Hydrogen in a lens-shaped cavity and an electric field

Hard paraboloids keep an electron to r + z < 8 and r − z < 8, with H = −½∇² − 1/r + 0.05z, in atomic units. Enclose E, the lowest level with L_z = 2, in the 3D continuum.

Bounds are rounded outwards (lower ones down, upper ones up), as are the least and greatest ratios before they are added. Gaps come from the printed numbers.

The cavity runs from z = −4 to 4, so the free atom gives E ≥ −1/18 − 0.2.

With ξ = r + z, η = r − z and ψ = (x + iy)² f(ξ)g(η), r(H − ε)ψ/ψ = α(ξ) + β(η) − 1, where
  αf = −ξf″ − 3f′ + (0.0125ξ² − ½εξ)f,
  βg = −ηg″ − 3g′ + (−0.0125η² − ½εη)g.
For positive f and g that vanish at the wall, min α + min β ≥ 1 proves E ≥ ε, and max α + max β ≤ 1 proves E ≤ ε, since (H − ε)ψ/ψ then has one sign (Barta). Put ξ = 8t in f and η = 8t in g, with derivatives in t from now on. When a quotient's numerator and denominator are expanded in t^j(1 − t)^(n − j), it is a weighted mean of the ratios of their coefficients.

At ε = 0.17:
  αf = −0.125t f″ − 0.375f′ − (0.68t − 0.8t²)f, and a finite α needs f″(1) = −3f′(1),
  f = (1 − t)(7 − 6t − t² + 3t³ − t⁴) = 7 − 13t + 5t² + 4t³ − 4t⁴ + t⁵,
  α = (4.875 − 4.885t + 2.055t² + 0.255t³ − 2.84t⁴ + 3.08t⁵ − 0.8t⁶)/(7 − 6t − t² + 3t³ − t⁴),
  with ratios 4.875/7 ≈ 0.6964, 24.365/36 ≈ 0.6768, 50.755/74 ≈ 0.6859, 57.125/79 ≈ 0.7231, 34.53/47 ≈ 0.7347, 11.21/15 ≈ 0.7473, 1.74/2 ≈ 0.8700.
  βg = −0.125t g″ − 0.375g′ − (0.68t + 0.8t²)g, and a finite β needs g″(1) = −3g′(1),
  g = (1 − t)(20 + 2t − 5t² − 10t³ + 5t⁴) = 20 − 18t − 7t² − 5t³ + 15t⁴ − 5t⁵,
  β = (6.75 + 0.15t + 5.765t² − 20.075t³ + 10.8t⁴ + 4.6t⁵ − 4t⁶)/(20 + 2t − 5t² − 10t³ + 5t⁴),
  with ratios 6.75/20 ≈ 0.3375, 40.65/122 ≈ 0.3332, 107.765/305 ≈ 0.3533, 139.485/390 ≈ 0.3577, 87.915/265 ≈ 0.3318, 30.285/90 ≈ 0.3365, 3.99/12 ≈ 0.3325.
Since 0.676 + 0.331 > 1, E ≥ 0.17.

At ε = 0.21:
  αf = −0.125t f″ − 0.375f′ − (0.84t − 0.8t²)f,
  f = (1 − t)(7 − 6t + t³) = 7 − 13t + 6t² + t³ − t⁴,
  α = (4.875 − 7.005t + 7.64t² − 4.8t³ − 0.84t⁴ + 0.8t⁵)/(7 − 6t + t³),
  with ratios 4.875/7 ≈ 0.69643, 17.37/29 ≈ 0.59897, 28.37/46 ≈ 0.61674, 24.84/35 ≈ 0.70971, 8.835/13 ≈ 0.67962, 0.67/2 ≈ 0.33500.
  βg = −0.125t g″ − 0.375g′ − (0.84t + 0.8t²)g,
  g = (1 − t)(3 + t − t² − 2t³ + t⁴) = 3 − 2t − 2t² − t³ + 3t⁴ − t⁵,
  β = (0.75 + 0.23t + 1.385t² − 4.335t³ + 2.48t⁴ + 0.76t⁵ − 0.8t⁶)/(3 + t − t² − 2t³ + t⁴),
  with ratios 0.75/3 ≈ 0.25000, 4.73/19 ≈ 0.24895, 13.785/49 ≈ 0.28133, 18.505/64 ≈ 0.28914, 11.335/44 ≈ 0.25761, 3.905/15 ≈ 0.26033, 0.47/2 ≈ 0.23500.
Since 0.7098 + 0.2892 < 1, E ≤ 0.21.

Polynomials fitted to flatten α and β do better, and are checked exactly. Numerical solutions guide the fits and each ε. The ranges are taken at ε ≈ E, and gaps are relative to the rise 0.240 above the free level. Degree 2 gave no enclosure.
degree | range of α | range of β | lower | upper | relative gap | seconds
3 | 0.099 | 0.21 | 0.16 | 0.36 | 0.83 | 0.2
4 | 0.079 | 0.091 | 0.160 | 0.214 | 0.23 | 0.2
6 | 7.7e-4 | 0.0022 | 0.18356 | 0.18443 | 0.0036 | 0.1
8 | 2.7e-5 | 1.4e-5 | 0.183995 | 0.184007 | 5.0e-5 | 0.2
11 | 3.1e-8 | 4.0e-8 | 0.184000987 | 0.184001008 | 8.8e-8 | 0.2
α and β approach the separation constants 0.6827 and 0.3173 (uncertified).

Varying the coefficient of z:
coefficient of z | lower | upper
−0.05 | 0.184000 | 0.184001
0 | 0.190195 | 0.190196
0.05 | 0.184000 | 0.184001
0.1 | 0.165634 | 0.165635
E is concave in that coefficient, so at 0.05 the chords give −0.37 ≤ ⟨z⟩ ≤ −0.12.